Zero-energy scattering off a soft barrier

(a) In three dimensions H = −∇² + V (ħ²/2m = 1), with V = 12r for r < 1 and V = 0 beyond. The regular zero-energy solution with ℓ = 1 has the radial part r(1 − a/r³) outside. Enclose a.
(b) The regular zero-energy solution with ℓ = 2 has the radial part r²(1 − a/r⁵) outside. The rest is as in (a).

Bounds are rounded outwards (lower ones down, upper ones up). Gaps and percentages come from the rounded numbers as printed.

(a) Write that part as rf. Then f + Kf = 1, where K takes each rⁿ in Vf to ((n + 5)/3 − rⁿ⁺²)/((n + 2)(n + 5)). K is positive for the product (f, g) = (1/3)∫Vfg r⁴dr, and a = (1, (1 + K)⁻¹1). The Born terms are mₖ = (1, Kᵏ1).

m₀ = (1, 1) = 2/3. As K ≥ 0, a ≤ 2/3 < 0.6666667.

K1 = 4/3 − 2r³/3, so m₁ = (1, K1) = 8/9 − 8/27 = 16/27. Schwinger's a ≥ 2(1, g) − (g, (1 + K)g) with constant g gives a ≥ m₀²/(m₀ + m₁) = (2/3)²/(34/27) = 6/17 > 0.3529411.

m₂ = (K1, K1) = 32/27 − 64/81 + 4/27 = 44/81. The same step on m₀ − a = (1, K(1 + K)⁻¹1) gives a ≤ m₀ − m₁²/(m₁ + m₂) = 2/3 − (16/27)²/(92/81) = 74/207 < 0.3574880.

K²1 = 4/3 − 8r³/9 + 4r⁶/27, so m₃ = (K1, K²1) = 32/27 − 224/243 + 64/243 − 32/1215 = 608/1215. With g spanned by 1 and K1, the matrix of 1 + K is M = [[34/27, 92/81], [92/81, 1268/1215]], and b = (m₀, m₁) gives a ≥ b·M⁻¹b = 6/17 + (−4/459)²/(44/2295) = 106/297 > 0.3569023.

m₄ = (K²1, K²1) = 32/27 − 256/243 + 32/81 − 256/3645 + 32/6561 = 15136/32805. Now the matrix of K + K² is M = [[92/81, 1268/1215], [1268/1215, 31552/32805]], and b = (m₁, m₂) gives a ≤ m₀ − b·M⁻¹b = 2/3 − [64/207 + (−4/3105)²/(10876/3772575)] = 8734/24471 < 0.3569123.

So 0.3569023 ≤ a ≤ 0.3569123, a gap of 0.0028% of a itself. Numerically (uncertified) a ≈ 0.35691175. On the same scale the lower bounds 0.3529411 and 0.3569023 miss it by 1.1% and 0.0026%, and the upper bounds 0.6666667, 0.3574880 and 0.3569123 by 87%, 0.16% and 0.00015%. The partial sums of the Born series Σ(−1)ᵏmₖ are 0.667, 0.0741, 0.617, 0.117 and 0.578.

(b) Write that part as r²f. Then f + Kf = 1, where K takes each rⁿ in Vf to ((n + 7)/5 − rⁿ⁺²)/((n + 2)(n + 7)). K is positive for the product (f, g) = (1/5)∫Vfg r⁶dr, and a = (1, (1 + K)⁻¹1).

m₀ = (1, 1) = 3/10. As K ≥ 0, a ≤ 3/10 = 0.3.

K1 = 4/5 − r³/2, so m₁ = (1, K1) = 6/25 − 6/55 = 36/275. Schwinger's a ≥ 2(1, g) − (g, (1 + K)g) with constant g gives a ≥ m₀²/(m₀ + m₁) = (3/10)²/(237/550) = 33/158 > 0.20886075.

m₂ = (K1, K1) = 24/125 − 48/275 + 3/70 = 1161/19250. The same step on m₀ − a = (1, K(1 + K)⁻¹1) gives a ≤ m₀ − m₁²/(m₁ + m₂) = 3/10 − (36/275)²/(3681/19250) = 1893/8998 < 0.21038009.

K²1 = 11/25 − 2r³/5 + r⁶/11, so m₃ = (K1, K²1) = 66/625 − 162/1375 + 18/385 − 6/935 = 23004/818125. With g spanned by 1 and K1, the matrix of 1 + K is M = [[237/550, 3681/19250], [3681/19250, 144693/1636250]], and b = (m₀, m₁) gives a ≥ b·M⁻¹b = 33/158 + (−27/12166)²/(12933/3619385) = 4431/21076 > 0.21023913.

m₄ = (K²1, K²1) = 363/6250 − 48/625 + 36/875 − 48/4675 + 3/3025 = 1183167/89993750. Now the matrix of K + K² is M = [[3681/19250, 144693/1636250], [144693/1636250, 3713607/89993750]], and b = (m₁, m₂) gives a ≤ m₀ − b·M⁻¹b = 3/10 − [2016/22495 + (−243/1070762)²/(132678/357558025)] < 0.21024129.

So 0.21023913 ≤ a ≤ 0.21024129, a gap of 0.0010% of a itself. Numerically (uncertified) a ≈ 0.210241200. On the same scale the lower bounds 0.20886075 and 0.21023913 miss it by 0.66% and 0.00098%, and the upper bounds 0.30000000, 0.21038009 and 0.21024129 by 43%, 0.066% and under 0.0001%. The partial sums of the Born series Σ(−1)ᵏmₖ are 0.300, 0.169, 0.229, 0.201 and 0.214.